Relaxation rate of a birth–death process with cooperative self-activation

A count n = 0, 1, 2, … rises by one at rate b(n) = 0.5 + 8n²/(n² + 9) (inflow + cooperative self-activation) and falls by one at rate d(n) = 0.25n(n + 1) (recombination with an excess partner). Bound the generator's gap Δ, with no cut-off on n.

Bounds are rounded outwards (lower ones down, upper ones up), and the constant B in Hardy's inequality is rounded up. Percentages come from the printed bounds.

For any observable f, the differences f(n+1) − f(n) decay under a tridiagonal matrix whose row n is −d(n), a(n) = b(n) + d(n+1), −b(n+1). Constants drop out, so its lowest level is Δ. A positive trial vector with successive ratios v(n) gives Chen's Barta-type bound Δ ≥ inf κ(n), κ = a(n) − d(n)/v(n−1) − b(n+1)v(n).
With v = 1, κ = (n⁵ + 3n⁴ + 21n³ + 37n² − 180n − 54)/[2(n² + 9)(n² + 2n + 10)], and runs −0.3, −43/65, −1/26, 0.88, 1.74, 211/85, …. Its least value is at n = 1, and gives no bound.

From π(n+1)/π(n) = b(n)/d(n+1), the equilibrium π runs 0.176, 0.176, 0.152, 0.150, 0.135, 0.101, 0.062, 0.030, 0.012, 0.0041, …, with median 2. Hardy's inequality gives Δ ≥ 1/(4B), where B is the largest product of a tail's probability and the resistance Σ1/(πb) between it and the median. From the unrounded π, the largest on each side are 0.1756 × 15.77 for n ≤ 0 and 0.3463 × 3.698 for n ≥ 4. So Δ ≥ 1/(4 × 2.77) ≥ 0.0902.

To force κ ≥ x, take p(n) = b(n+1)v(n) from the pivots p(n) = a(n) − x − b(n)d(n)/p(n−1):
n | b | d | a | p at x = 0.385, rounded down | at 0.386, up
0 | 0.5 | 0 | 1 | 0.615 | 0.614
1 | 1.3 | 0.5 | 2.8 | 1.358 | 1.356
2 | 77/26 | 1.5 | 155/26 | 2.305 | 2.3
3 | 4.5 | 3 | 9.5 | 3.258 | 3.245
4 | 5.62 | 5 | 13.12 | 4.11 | 4.075
5 | 217/34 | 7.5 | 287/17 | 4.85 | 4.75
6 | 6.9 | 10.5 | 20.9 | 5.576 | 5.262
7 | 421/58 | 14 | 1465/58 | 6.648 | 5.561
8 | 1097/146 | 18 | 2191/73 | 9.284 | 5.308
9 | 7.7 | 22.5 | 35.2 | – | 2.175
10 | 1709/218 | 27.5 | 8903/218 | – | −58.66
As p(8) ≥ b(9), continue with v = 1. Then κ(9 + j) − 0.385 ≥ (100j⁵ + 4723j⁴ + 90974j³ + 892157j² + 4424526j + 8781030)/[200(j² + 18j + 90)(j² + 20j + 109)] ≥ 0, so Δ ≥ 0.385. The pivot −58.66 shows that a finite block has a level at or below 0.386, so Δ ≤ 0.386.

The same two tests, with x optimized:
pivots kept | tail v | Δ ≥ | Δ ≤ | width over the best upper bound | seconds
2 | 1 | none | 0.692 | – | 0.2
4 | 1 | 0.110 | 0.468 | 93% | 0.2
6 | 1 | 0.365 | 0.403 | 9.9% | 0.2
7 | 1 | 0.3807 | 0.3921 | 3.0% | 0.2
9 | 1 | 0.38537 | 0.38620 | 0.22% | 0.2
11 | 1 | 0.385606 | 0.385643 | 0.0096% | 0.2
13 | 1 | 0.385614 | 0.385616 | <0.001% | 0.2

So 0.385614 ≤ Δ ≤ 0.385616, a width of under 0.001% of the upper bound. Hardy reaches 23% of that bound. The test function n has ⟨b⟩/Var n ≈ 3.63/4.46, about 2.11 times that bound (uncertified).